Four particles on a line with contact forces, of masses 3, 2, 2 and 3

In the 1D continuum (ħ = 1), four particles with masses 3, 2, 2 and 3 have
H = p₁²/6 + p₂²/4 + p₃²/4 + p₄²/6 − 3δ(x₁₂) − δ(x₁₃) − 2δ(x₁₄) − δ(x₂₃) − δ(x₂₄) − 2δ(x₃₄).
E is the bottom of the spectrum at zero total momentum, with no exchange symmetry imposed. Here xᵢⱼ = xᵢ − xⱼ.

Final and intermediate bounds are rounded outwards (lower ones down, upper ones up). Percentage gaps come from the printed bounds.

1. Pairs. If the momentum k is conjugate to a separation x, the lowest level of ak² − gδ(x) is −g²/(4a). A sum of such terms is at least the sum of their minima, and repulsions can be dropped. If each particle splits its kinetic energy equally among its pairs, they get a = 5/36, 5/36, 1/9, 1/6, 5/36, 5/36, and E ≥ −(9/(5/36) + 2/(5/36) + 4/(1/9) + 1/(1/6) + 4/(5/36))/4 = −37.5.

2. Local energy. The kinks of ψ = exp(−0.2(18|x₁₂| + 6|x₁₃| + 15|x₁₄| + 5|x₂₃| + 6|x₂₄| + 12|x₃₄|)) cancel every δ. With the particles in a given order, ψ decays along each gap at a rate that sums the coefficients across it. Let Q = Σ (change of rate at a particle)²/(its mass). With rates in units of 0.2, Hψ/ψ = −0.02Q. Up to symmetry the orders are
1234: rates 39, 32, 33; Q = 39²/3 + 7²/2 + 1²/2 + 33²/3 = 895
1243: rates 39, 32, 23; Q = 39²/3 + 7²/2 + 9²/3 + 23²/2 = 823
1324: rates 39, 50, 33; Q = 39²/3 + 11²/2 + 17²/2 + 33²/3 = 1075
1342: rates 39, 50, 29; Q = 39²/3 + 11²/2 + 21²/3 + 29²/2 = 1135
1423: rates 39, 42, 23; Q = 39²/3 + 3²/3 + 19²/2 + 23²/2 = 955
1432: rates 39, 42, 29; Q = 39²/3 + 3²/3 + 13²/2 + 29²/2 = 1015
2134: rates 29, 32, 33; Q = 29²/2 + 3²/3 + 1²/2 + 33²/3 = 787
2143: rates 29, 32, 23; Q = 29²/2 + 3²/3 + 9²/3 + 23²/2 = 715
2314: rates 29, 42, 33; Q = 29²/2 + 13²/2 + 9²/3 + 33²/3 = 895
2413: rates 29, 50, 23; Q = 29²/2 + 21²/3 + 27²/3 + 23²/2 = 1075
3124: rates 23, 50, 33; Q = 23²/2 + 27²/3 + 17²/2 + 33²/3 = 1015
3214: rates 23, 42, 33; Q = 23²/2 + 19²/2 + 9²/3 + 33²/3 = 835
By Barta's inequality the worst order, 1342, gives E ≥ −0.02·1135 = −22.7.

3. The same ψ as a trial state. An order's weight is its relative multiplicity (1 unless marked) over the product of its rates:
Σ weights = 1/41184 + 1/28704 + 1/64350 + 1/56550 + 1/37674 + 1/47502 + 1/30624 + 1/21344 + 1/40194 + 1/33350 + 1/37950 + 1/31878 ≤ 0.00033203,
Σ weights·Q = 895/41184 + 823/28704 + 1075/64350 + 1135/56550 + 955/37674 + 1015/47502 + 787/30624 + 715/21344 + 895/40194 + 1075/33350 + 1015/37950 + 835/31878 ≥ 0.30053,
so E ≤ −0.02·0.30053/0.00033203 ≤ −18.10.

Result: −22.7 ≤ E ≤ −18.10. Relative to the trial state's total binding, 18.10, the gaps are 107% (equal shares) and 25.4% (local energy). Orders equivalent to 1342 hold 5.3% of ψ², and those equivalent to 2143, with the largest weight, hold 14.1%.

The same argument bounds each pair of fragments. Their largest Q add up to one of these values, each shown for one split:
234 and 1: 17²/2 + 1²/2 + 18²/3 = 253
134 and 2: 18²/2 + 9²/3 + 27²/3 = 432
124 and 3: 33²/3 + 9²/3 + 24²/2 = 678
123 and 4: 24²/3 + 1²/2 + 23²/2 = 457
34 and 12: 12²/2 + 12²/3 + 18²/3 + 18²/2 = 390
24 and 13: 6²/2 + 6²/3 + 6²/3 + 6²/2 = 60
23 and 14: 5²/2 + 5²/2 + 15²/3 + 15²/3 = 175
So the break-up threshold is at least −0.02·678 = −13.56, and the cluster is bound by at least 4.54.

Second case. Four particles with masses 3, 3, 2 and 2 have
H = p₁²/6 + p₂²/6 + p₃²/4 + p₄²/4 − 6δ(x₁₂) − δ(x₁₃) − δ(x₁₄) − 2δ(x₂₃) − δ(x₂₄) − 4δ(x₃₄).

1. Pairs. If each particle splits its kinetic energy equally among its pairs, they get a = 1/9, 5/36, 5/36, 5/36, 5/36, 1/6, and E ≥ −(36/(1/9) + 3/(5/36) + 4/(5/36) + 16/(1/6))/4 = −117.6.

2. Local energy. The kinks of ψ = exp(−0.2(45|x₁₂| + 6|x₁₃| + 6|x₁₄| + 12|x₂₃| + 6|x₂₄| + 20|x₃₄|)) cancel every δ. With rates in units of 0.2, Hψ/ψ = −0.02Q. Up to symmetry the orders are
1234: rates 57, 30, 32; Q = 57²/3 + 27²/3 + 2²/2 + 32²/2 = 1840
1243: rates 57, 30, 38; Q = 57²/3 + 27²/3 + 8²/2 + 38²/2 = 2080
1324: rates 57, 83, 32; Q = 57²/3 + 26²/2 + 51²/3 + 32²/2 = 2800
1342: rates 57, 83, 63; Q = 57²/3 + 26²/2 + 20²/2 + 63²/3 = 2944
1423: rates 57, 77, 38; Q = 57²/3 + 20²/2 + 39²/3 + 38²/2 = 2512
1432: rates 57, 77, 63; Q = 57²/3 + 20²/2 + 14²/2 + 63²/3 = 2704
2134: rates 63, 30, 32; Q = 63²/3 + 33²/3 + 2²/2 + 32²/2 = 2200
2143: rates 63, 30, 38; Q = 63²/3 + 33²/3 + 8²/2 + 38²/2 = 2440
2314: rates 63, 77, 32; Q = 63²/3 + 14²/2 + 45²/3 + 32²/2 = 2608
2413: rates 63, 83, 38; Q = 63²/3 + 20²/2 + 45²/3 + 38²/2 = 2920
3124: rates 38, 83, 32; Q = 38²/2 + 45²/3 + 51²/3 + 32²/2 = 2776
3214: rates 38, 77, 32; Q = 38²/2 + 39²/3 + 45²/3 + 32²/2 = 2416
By Barta's inequality the worst order, 1342, gives E ≥ −0.02·2944 = −58.88.

3. The same ψ as a trial state.
Σ weights = 1/54720 + 1/64980 + 1/151392 + 1/298053 + 1/166782 + 1/276507 + 1/60480 + 1/71820 + 1/155232 + 1/198702 + 1/100928 + 1/93632 ≤ 0.00011576,
Σ weights·Q = 1840/54720 + 2080/64980 + 2800/151392 + 2944/298053 + 2512/166782 + 2704/276507 + 2200/60480 + 2440/71820 + 2608/155232 + 2920/198702 + 2776/100928 + 2416/93632 ≥ 0.27400,
so E ≤ −0.02·0.27400/0.00011576 ≤ −47.33.

Result: −58.88 ≤ E ≤ −47.33. Relative to the trial state's total binding, 47.33, the gaps are 148% (equal shares) and 24.4% (local energy). Orders equivalent to 1342 hold 2.9% of ψ², and those equivalent to 1234, with the largest weight, hold 15.8%.

The same argument bounds each pair of fragments. Their largest Q add up to one of these values, each shown for one split:
234 and 1: 32²/2 + 6²/3 + 26²/2 = 862
134 and 2: 26²/2 + 26²/2 = 676
124 and 3: 51²/3 + 51²/3 = 1734
123 and 4: 51²/3 + 6²/2 + 57²/3 = 1968
34 and 12: 20²/2 + 20²/2 + 45²/3 + 45²/3 = 1750
24 and 13: 6²/3 + 6²/2 + 6²/3 + 6²/2 = 60
23 and 14: 12²/3 + 12²/2 + 6²/3 + 6²/2 = 150
So the break-up threshold is at least −0.02·1968 = −39.36, and the cluster is bound by at least 7.97.

Third case. Four particles with masses 3, 2, 3 and 2 have
H = p₁²/6 + p₂²/4 + p₃²/6 + p₄²/4 − δ(x₁₂) − 2δ(x₁₃) − 2δ(x₁₄) − 2δ(x₂₃) − 6δ(x₂₄) − δ(x₃₄).

1. Pairs. If each particle splits its kinetic energy equally among its pairs, they get a = 5/36, 1/9, 5/36, 5/36, 1/6, 5/36, and E ≥ −(2/(5/36) + 4/(1/9) + 2·4/(5/36) + 36/(1/6))/4 = −81.

2. Local energy. The kinks of ψ = exp(−0.6(2|x₁₂| + 5|x₁₃| + 4|x₁₄| + 4|x₂₃| + 10|x₂₄| + 2|x₃₄|)) cancel every δ. With rates in units of 0.6, Hψ/ψ = −0.18Q. Up to symmetry the orders are
1234: rates 11, 23, 16; Q = 11²/3 + 12²/2 + 7²/3 + 16²/2 = 770/3
1243: rates 11, 23, 11; Q = 11²/3 + 12²/2 + 12²/2 + 11²/3 = 674/3
1324: rates 11, 12, 16; Q = 11²/3 + 1²/3 + 4²/2 + 16²/2 = 530/3
1342: rates 11, 12, 16; Q = 11²/3 + 1²/3 + 4²/2 + 16²/2 = 530/3
1423: rates 11, 19, 11; Q = 11²/3 + 8²/2 + 8²/2 + 11²/3 = 434/3
1432: rates 11, 19, 16; Q = 11²/3 + 8²/2 + 3²/3 + 16²/2 = 610/3
2134: rates 16, 23, 16; Q = 16²/2 + 7²/3 + 7²/3 + 16²/2 = 866/3
2143: rates 16, 23, 11; Q = 16²/2 + 7²/3 + 12²/2 + 11²/3 = 770/3
2314: rates 16, 19, 16; Q = 16²/2 + 3²/3 + 3²/3 + 16²/2 = 262
2413: rates 16, 12, 11; Q = 16²/2 + 4²/2 + 1²/3 + 11²/3 = 530/3
3124: rates 11, 12, 16; Q = 11²/3 + 1²/3 + 4²/2 + 16²/2 = 530/3
3214: rates 11, 19, 16; Q = 11²/3 + 8²/2 + 3²/3 + 16²/2 = 610/3
By Barta's inequality the worst order, 2134, gives E ≥ −0.18·(866/3) = −51.96.

3. The same ψ as a trial state.
Σ weights = 1/4048 + 1/2783 + 1/2112 + 1/2112 + 1/2299 + 1/3344 + 1/5888 + 1/4048 + 1/4864 + 1/2112 + 1/2112 + 1/3344 ≤ 0.0041559,
Σ weights·Q = (770/3)/4048 + (674/3)/2783 + (530/3)/2112 + (530/3)/2112 + (434/3)/2299 + (610/3)/3344 + (866/3)/5888 + (770/3)/4048 + 262/4864 + (530/3)/2112 + (530/3)/2112 + (610/3)/3344 ≥ 0.82956,
so E ≤ −0.18·0.82956/0.0041559 ≤ −35.92.

Result: −51.96 ≤ E ≤ −35.92. Relative to the trial state's total binding, 35.92, the gaps are 126% (equal shares) and 44.7% (local energy). Orders equivalent to 2134 hold 4.1% of ψ², and those equivalent to 1324, with the joint largest weight, hold 11.4%.

The same argument bounds each pair of fragments. Their largest Q add up to one of these values, each shown for one split:
234 and 1: 14²/2 + 2²/3 + 12²/2 = 514/3
134 and 2: 9²/3 + 3²/3 + 6²/2 = 48
34 and 12: 2²/3 + 2²/2 + 2²/3 + 2²/2 = 20/3
24 and 13: 10²/2 + 10²/2 + 5²/3 + 5²/3 = 350/3
23 and 14: 4²/2 + 4²/3 + 4²/3 + 4²/2 = 80/3
So the break-up threshold is at least −0.18·(514/3) = −30.84, and the cluster is bound by at least 5.08.